Bounds without integrals for a linear rotor in an axial field

(a) A linear rotor has H = L² + V with V = 2 cos²θ, in units of its rotational constant. E₀ is its lowest energy with L_z = 2. Enclose E₀ between the extremes of local energies.
(b) As in (a), with V = 10 cos²θ.
(c) As in (a), with V = 16 cos²θ.

Bounds are rounded outwards (lower ones down, upper ones up). Gaps and percentages come from the rounded numbers as printed.

(a) Writing ψ = f(θ) sin²θ e^(2iϕ) turns H into −∇² + V on f, where ∇²f = f″ + 5f′ cot θ, with weight sin⁵θ, and V gains the constant 6. With c = cos θ ∈ [−1, 1] and the constant 6 included, V = 2c² + 6.

The positive function φ = exp(−∫W dθ) has the local energy U = Hφ/φ = V + div W − W², where div W = W′ + 5W cot θ. Barta's inequality gives E₀ ≥ inf U. If φ has finite energy, its energy is an average of U, so E₀ ≤ sup U too.

With W = ac sin θ, U = a²c⁴ + (−a² + 7a + 2)c² + 6 − a, and inf U is largest near a = −0.278. For W = −(7c/25) sin θ,
  div W = 7/25 − 49c²/25 and W² = 49c²/625 − 49c⁴/625
  U = 49c⁴/625 − 24c²/625 + 157/25
  U − 3922/625 = 49c⁴/625 − 24c²/625 + 3/625 = (48/625)(c² − 1/4)² + c⁴/625 ≥ 0
so E₀ ≥ 3922/625 = 6.2752.

The same form can make sup U small instead. For W = −(2c/7) sin θ,
  div W = 2/7 − 2c² and W² = 4c²/49 − 4c⁴/49
  U = 4c⁴/49 − 4c²/49 + 44/7
  44/7 − U = 4c²/49 − 4c⁴/49 = (4/49)c²(1 − c²) ≥ 0
so E₀ ≤ 44/7 < 6.2858. Here φ is smooth and bounded.

So 6.2752 ≤ E₀ ≤ 6.2858, a gap of 0.17% of the height above the bottom of the well. Numerically (uncertified) E₀ ≈ 6.27822. On the same scale the lower bound misses it by 0.048%, and the upper by 0.12%.

(b) With c = cos θ ∈ [−1, 1] and the constant 6 included, V = 10c² + 6.

With W = ac sin θ, U = a²c⁴ + (−a² + 7a + 10)c² + 6 − a, and inf U is largest near a = −1.25. For W = −(5c/4) sin θ,
  div W = 5/4 − 35c²/4 and W² = 25c²/16 − 25c⁴/16
  U = 25c⁴/16 − 5c²/16 + 29/4
  U − 463/64 = 25c⁴/16 − 5c²/16 + 1/64 = (25/16)(c² − 1/10)² ≥ 0
so E₀ ≥ 463/64 > 7.234.

The same form can make sup U small instead. For W = −(10c/7) sin θ,
  div W = 10/7 − 10c² and W² = 100c²/49 − 100c⁴/49
  U = 100c⁴/49 − 100c²/49 + 52/7
  52/7 − U = 100c²/49 − 100c⁴/49 = (100/49)c²(1 − c²) ≥ 0
so E₀ ≤ 52/7 < 7.429. Here φ is smooth and bounded.

So 7.234 ≤ E₀ ≤ 7.429, a gap of 2.7% of the height above the bottom of the well. Numerically (uncertified) E₀ ≈ 7.2650. On the same scale the lower bound misses it by 0.43%, and the upper by 2.3%.

(c) With c = cos θ ∈ [−1, 1] and the constant 6 included, V = 16c² + 6.

With W = ac sin θ, U = a²c⁴ + (−a² + 7a + 16)c² + 6 − a, and inf U is largest near a = −1.88. For W = −(15c/8) sin θ,
  div W = 15/8 − 105c²/8 and W² = 225c²/64 − 225c⁴/64
  U = 225c⁴/64 − 41c²/64 + 63/8
  U − 2007/256 = 225c⁴/64 − 41c²/64 + 9/256 = (225/64)(c² − 1/10)² + c²/16 ≥ 0
so E₀ ≥ 2007/256 > 7.839.

The same form can make sup U small instead. For W = −(7c/3) sin θ,
  div W = 7/3 − 49c²/3 and W² = 49c²/9 − 49c⁴/9
  U = 49c⁴/9 − 52c²/9 + 25/3
  25/3 − U = 52c²/9 − 49c⁴/9 = c²(52/9 − 49c²/9) ≥ 0
so E₀ ≤ 25/3 < 8.334. Here φ is smooth and bounded.

So 7.839 ≤ E₀ ≤ 8.334, a gap of 6.3% of the height above the bottom of the well. Numerically (uncertified) E₀ ≈ 7.9039. On the same scale the lower bound misses it by 0.82%, and the upper by 5.4%.